The C3–C4 midpoint density in spiropentane from energy bounds alone

Spiropentane, C₅H₈, has the SMILES C1CC12CC2, whose order numbers its heavy atoms. The conformer taken has these (x, y, z) in Å and their images under x → −x and y → −y: C1 (0.76, 0, 1.27), C3 (0, 0, 0), C4 (0, 0.76, −1.27), H on C1 (1.27, 0.91, 1.58), H on C4 (−0.91, 1.27, −1.58). Ĥ is the Coulomb Hamiltonian of 10 electrons (28 more are frozen) in 8 orbitals: 2a₂² 8a₁² 4b₁² 4b₂² 9a₁² of Hartree–Fock (RHF) in cc-pVDZ, and the span of their 3 most occupied MP2 natural virtuals. Its rounded integrals define a finite-basis problem, not the continuum one. Energies are in mEh, with totals counted from E(RHF) = −193.931 Eh. The Fock levels are 2a₂ −500 (54% on H), 8a₁ −488, 4b₁ −411, 4b₂ −411, 9a₁ −389, 5b₁ 464, 5b₂ 464 and 10a₁ 663. Percentages are uncertified weights of orbitals on atoms (all H together) and, below, of vectors in excitations i → a of the RHF determinant (only the largest are listed).

ψ is the lowest of 318 ¹A₁ states (in C₂v), and A is the C3–C4 midpoint density, the density of all electrons halfway between those nuclei, averaged over its C₂v images (in a₀⁻³). Operators are projected on these states. Enclose ⟨A⟩ in ψ from the concavity of the lowest energy of Ĥ + λA, using a sharp floor under the second level and these trial states, found anew at each λ in fixed orbitals: configuration interaction truncated by excitation rank. Bounds are rounded outwards. Widths are taken from the printed bounds; other table entries, intermediate steps and diagnostics use unrounded values.

As exceptions, the worked example's bounds on ⟨A⟩, its δ, each λ* and ratios quoted in the text come from the printed numbers. The Ritz bound U is rounded up, and Temple's L down.

Shell by shell, RHF gives 0.17412 (frozen electrons) + 2×0.00002 (8a₁) + 2×0.02958 (4b₂) + 2×0.00786 (9a₁) ≈ 0.249. A's spectrum lies between A₋ = 0.1741 and A₊ = 0.2622. With ψ as a trial state, the lowest ¹A₁ level of Ĥ + λ(A − 0.249) obeys E₀(λ) ≤ E₀(0) + λ(⟨A⟩ − 0.249). So ⟨A⟩ is enclosed by a Ritz bound U ≥ E₀(0) and Temple's L = E − σ²/(β − E) ≤ E₀(±λ), where E and σ are a trial state's mean energy and spread. β is the second level (at λ = 0, 45% 4b₁ → 5b₁) rounded down, and is proved by an untimed Cholesky factorization after lifting the lowest state. λ is in mEh per a₀⁻³.

CISDT (124 functions) has U = −28.12. At λ = 2000, L = −29.619 − 29.611²/(500 + 29.619) ≈ −31.28, so ⟨A⟩ ≥ 0.249 + (−31.28 + 28.12)/2000 ≈ 0.2474. At λ = −2000, L = −28.294 − 28.297²/(554 + 28.294) ≈ −29.67, so ⟨A⟩ ≤ 0.249 + (−28.12 + 29.67)/2000 ≈ 0.2498.
λ | E | σ | β | L | ⟨A⟩
−10000 | −42.42 | 26.4 | 547 | −43.61 | ≤ 0.2506
−5000 | −31.27 | 27.5 | 556 | −32.56 | ≤ 0.2499
−2000 | −28.29 | 28.3 | 554 | −29.67 | ≤ 0.2498
−1000 | −28.02 | 28.6 | 550 | −29.43 | ≤ 0.2504
−500 | −28.02 | 28.8 | 545 | −29.47 | ≤ 0.2517
0 | −28.13 | 28.9 | 540 | −29.60 | –
500 | −28.34 | 29.1 | 532 | −29.85 | ≥ 0.2455
1000 | −28.65 | 29.2 | 523 | −30.21 | ≥ 0.2469
2000 | −29.62 | 29.6 | 500 | −31.28 | ≥ 0.2474
5000 | −35.54 | 30.9 | 422 | −37.63 | ≥ 0.2470
10000 | −58.84 | 33.9 | 281 | −62.22 | ≥ 0.2455

Summed over excited states, the uncertified curvature −E₀″(0) is χ = 2×0.00703²/569 (45% 4b₁ → 5b₁) + 2×0.00410²/618 (46% 4b₂ → 5b₂) + 2×0.00776²/759 (86% 9a₁ → 10a₁) + 2×0.00226²/1168 (25% 4b₂² → 5b₂²) + … ≈ 4.15×10⁻⁷. If the uncertainty δ = U − L(0) = 1.48 and χ stayed constant, ±λ would give a width of 2δ/λ + χλ, which is least, 0.0022, at λ* = √(2.96/(4.15×10⁻⁷)) ≈ 2700. Of the actual 0.0024, rounding aside, about 50% comes from the errors of L, 35% from curvature and the rest from the error of U.

For each trial space, trying round λ in a range set by λ*, the excitation gap and A's spread, and with the width in units of 0.000382, the distance from RHF's 0.249057 to the uncertified true 0.248675:
trial | dimension | ms each | δ | λ* | best λ tried | lower | upper | width
RHF | 1 | <0.1 | 65 | 18000 | 10000, −20000 | 0.231 | 0.258 | 71
CISD | 41 | 0.3 | 1.8 | 2900 | ±2000 | 0.2471 | 0.2500 | 7.6
CISDT | 124 | 0.6 | 1.5 | 2700 | ±2000 | 0.2474 | 0.2498 | 6.3
CISDTQ | 244 | 2 | 0.0095 | 210 | ±200 | 0.24858 | 0.24877 | 0.50
CISDTQ5 | 301 | 4 | 0.0045 | 150 | ±200 | 0.24861 | 0.24874 | 0.34

From CISDT to CISDTQ5, δ shrinks 330-fold and the width 18-fold. The RHF value, 0.249057, is first excluded by CISDTQ, and CISDTQ5 proves that correlation in this space lowers ⟨A⟩ by 0.00031 to 0.00045 a₀⁻³. Of the uncertified shift, −0.000382, changes of occupation (chiefly 8a₁ −0.011, 4b₁ −0.009, 9a₁ −0.018, 5b₁ +0.020 and 5b₂ +0.020) supply −0.000340. The other −0.000042 is off-diagonal, A_pq times the density matrix, with its largest term from 4b₂–5b₂ (2×0.00440×(−0.00476) ≈ −4.2×10⁻⁵).